Weighted cluster bounds for the Hubbard model on the tetragonal lattice at n = 1

Spin-½ electrons move on an infinite three-dimensional lattice. The bond vectors, in the lattice basis, are of two types:
  α (in the layers): (1,0,0), (0,1,0), with t = 1
  β (between layers): (0,0,1), with t = 0.8
Each site has six bonds.

  H = −Σ_bonds t T_ij + Σ_sites (U/2) q_i²,

with T_ij = Σ_σ (c†_iσ c_jσ + h.c.) and q_i = n_i − 1. Here U = 12. There is n = 1 electron per site, and e is the ground-state energy per site. How well do clusters of 2 to 8 sites, and stars, bound e from below?

Bounds are rounded outwards (lower ones down, upper ones up), and levels are rounded down unless marked “about”. Unless stated otherwise, gaps and percentages come from the printed numbers.

Single bonds. Sharing each site's terms equally among its bonds writes H as a sum of two-site operators h.
  α, 2 per cell: h = −T_12 + (q_1² + q_2²). Its covalent and even ionic singlets form [[0, −2], [−2, 2]]. With N = 0 to 4 electrons the lowest levels are 2, 0, 1 − √5 ≥ −1.2361, 0 and 2.
  β, 1 per cell: h = −0.8 T_12 + (q_1² + q_2²). Its covalent and even ionic singlets form [[0, −1.6], [−1.6, 2]]. The levels are 2, 0.2, 1 − 0.2√89 ≥ −0.8868, 0.2 and 2.
The minima add, so e ≥ 2 × (−1.2361) − 0.8868 = −3.3590.

Stars. Give each site its own terms and half of each of its bonds. Its neighbours then enter through a single orbital 2, with hopping ½√(Σt²).
  Σt² = 4 × 1² + 2 × 0.8², so h = −√1.32 T_12 + 6 q_1², with lowest levels 6, 3 − 0.2√258 ≥ −0.2125, 3 − 0.2√357 ≥ −0.7789, 3 − 0.2√258 ≥ −0.2125 and 6 for N = 0 to 4.
So e ≥ −0.7789.

Upper bounds come from trial states. Uncorrelated sites, filled at random so as to minimize just the on-site terms, have energy 0. A Hartree–Fock state in a doubled cell (local spins up to 0.47, hardly any net spin) gives e ≤ −0.4178. Separate rods holding 2/3 of the bonds, in matrix-product states of bond dimension 50, give e ≤ −0.3257. A gap is the distance from a lower bound to −0.4178, relative to the energy 0.4178 gained over the uncorrelated sites.

Anderson's clusters. Averaging a ground state over the lattice's symmetries keeps its energy and gives equivalent terms equal means. So if a cluster operator h has the same total coefficient, for each type of term, as one cell of H, then e = ⟨h⟩, which is at least the lowest level λ of h over all sectors of particle number and Sᶻ. Particle–hole symmetry makes a chemical potential unnecessary. A cluster's means refer to the lowest state of h, or to a mixture if there are several. The table gives the lower bound on e when each total is shared equally, and when the shares are optimized. Sites are named by position, so 100 is the site at (1,0,0).
row | sites | shape | bonds | largest sector | equal weights | optimized | gap | seconds
(a) | 000 001 010 | path | 1α 1β | 9 | −2.6223 | −2.2049 | 428% | <0.1
(b) | 000 001 010 011 | 4-ring | 2α 2β | 36 | −2.0266 | −2.0266 | 385% | <0.1
(c) | 000 001 010 100 | star | 2α 1β | 36 | −1.7619 | −1.3899 | 233% | <0.1
(d) | 000 001 010 100 110 | 4-ring, one dangling site | 4α 1β | 100 | −1.5551 | −1.2718 | 204% | <0.1
(e) | 001 010 011 021 111 | star | 3α 1β | 100 | −1.5486 | −1.0888 | 161% | <0.1
(f) | 000 001 010 011 100 110 | two 4-rings | 5α 2β | 400 | −1.2471 | −1.1270 | 170% | 0.2
(g) | 011 101 110 111 121 211 | star | 4α 1β | 400 | −1.4799 | −0.9130 | 119% | 0.4
(h) | 000 001 010 011 100 101 110 | three 4-rings | 6α 3β | 1225 | −1.1282 | −1.0270 | 146% | 1
(i) | 011 101 110 111 112 121 211 | star | 4α 2β | 1225 | −1.3306 | −0.7654 | 83% | 1
(j) | 000 001 010 011 100 101 110 111 | six 4-rings | 8α 4β | 4900 | −0.9799 | −0.9799 | 135% | 1
(k) | 011 021 101 110 111 112 121 211 | 4-ring, four dangling sites | 6α 2β | 4900 | −1.2661 | −0.7538 | 80% | 5
With equal weights (i) and (k) each lose to some smaller cluster. Optimized, (g) with 6 sites beats every equal-weight row. At equal size, optimized (c) beats (b), (e) beats (d), (g) beats (f), (i) beats (h) and (k) beats (j) despite having fewer bonds.

Number the sites as listed, from 1. Row (a) has bonds α 13, β 12. Its optimized weights round to
  h = −2 T_13 − 0.8 T_12 + 4.28 q_1² − 0.02 q_2² + 1.74 q_3².
With 0, 1, 2, … electrons the lowest levels are about 6.00, 0.53, −2.204, −2.205, −2.204, 0.53, 6.00. The proved minimum gives e ≥ −2.2052. A separate certificate, not shown, has less rounded coefficients, and its own minimum over all particle numbers gives −2.2049.

Row (e) has bonds α 13 34 35, β 23. Its optimized weights round to
  h = −2(T_13 + T_34 + T_35)/3 − 0.8 T_23 + 0.26(q_1² + q_4² + q_5²)/3 + 0.36 q_2² + 5.38 q_3².
The levels are about 6.00, 0.26, −0.77, −0.95, −1.02, −1.089, −1.02, −0.95, −0.77, 0.26, 6.00. The proved minimum gives e ≥ −1.0888.

Row (g) has bonds α 14 24 45 46, β 34. Its optimized weights round to
  h = −2(T_14 + T_24 + T_45 + T_46)/4 − 0.8 T_34 + 0.56 q_3² + 5.44 q_4².
The levels are about 6.00, 0.26, −0.76, −0.913, −0.913, −0.913, −0.913, −0.913, −0.913, −0.913, −0.76, 0.26, 6.00. The proved minimum gives e ≥ −0.9130.

Row (k) has bonds α 12 15 27 35 57 58, β 45 56. In its certificate, h is the sum over rows of the coefficient times the average of the operators.
operators | equal share | mean at equal shares (uncertified) | optimized coefficient, rounded
T_ij on α bonds, total −2:
  T_12, T_27 | 1/3 | 0.91 | −0.06
  T_15, T_57 | 1/3 | 0.49 | −1.03
  T_35, T_58 | 1/3 | 0.66 | −0.91
q_i², total 6:
  q_1², q_7² | 1/4 | 0.13 | 0.59
  q_2² | 1/8 | 0.17 | −0.01
  q_3², q_8² | 1/4 | 0.07 | 0.16
  q_4², q_6² | 1/4 | 0.10 | 0.07
  q_5² | 1/8 | 0.30 | 5.19
The terms that leave no choice add −0.8(T_45 + T_56)/2.
The levels are about 6.00, 0.57, −0.21, −0.45, −0.61, −0.68, −0.722, −0.753, −0.754, −0.753, −0.722, −0.68, −0.61, −0.45, −0.21, 0.57, 6.00. The proved minimum gives e ≥ −0.7539. A separate certificate with less rounded coefficients gives −0.7538. Equal weights let ⟨T_12⟩ exceed ⟨T_15⟩ by 0.42, and the optimum brings both to about 0.53.

Reweighting (k) gains 0.5123, or 60% of its gap at equal weights. By the unrounded bounds of separate runs, reweighting only q_i² gives 66% of that gain and only T_ij gives 7%.

The gap 0.3360 of (k) splits among the terms of H by the difference of their uncertified means:
term | coefficient per site | mean in the bound | in the best trial state | part of the gap
T_ij on α bonds | −2 | 0.535 | 0.304 | 0.462
T_ij on β bonds | −0.8 | 0.488 | 0.240 | 0.198
q_i² | 6 | 0.118 | 0.064 | −0.324

Result: −0.7538 ≤ e ≤ −0.4178, a gap of 80%. The lower bound comes from the separate certificate for row (k).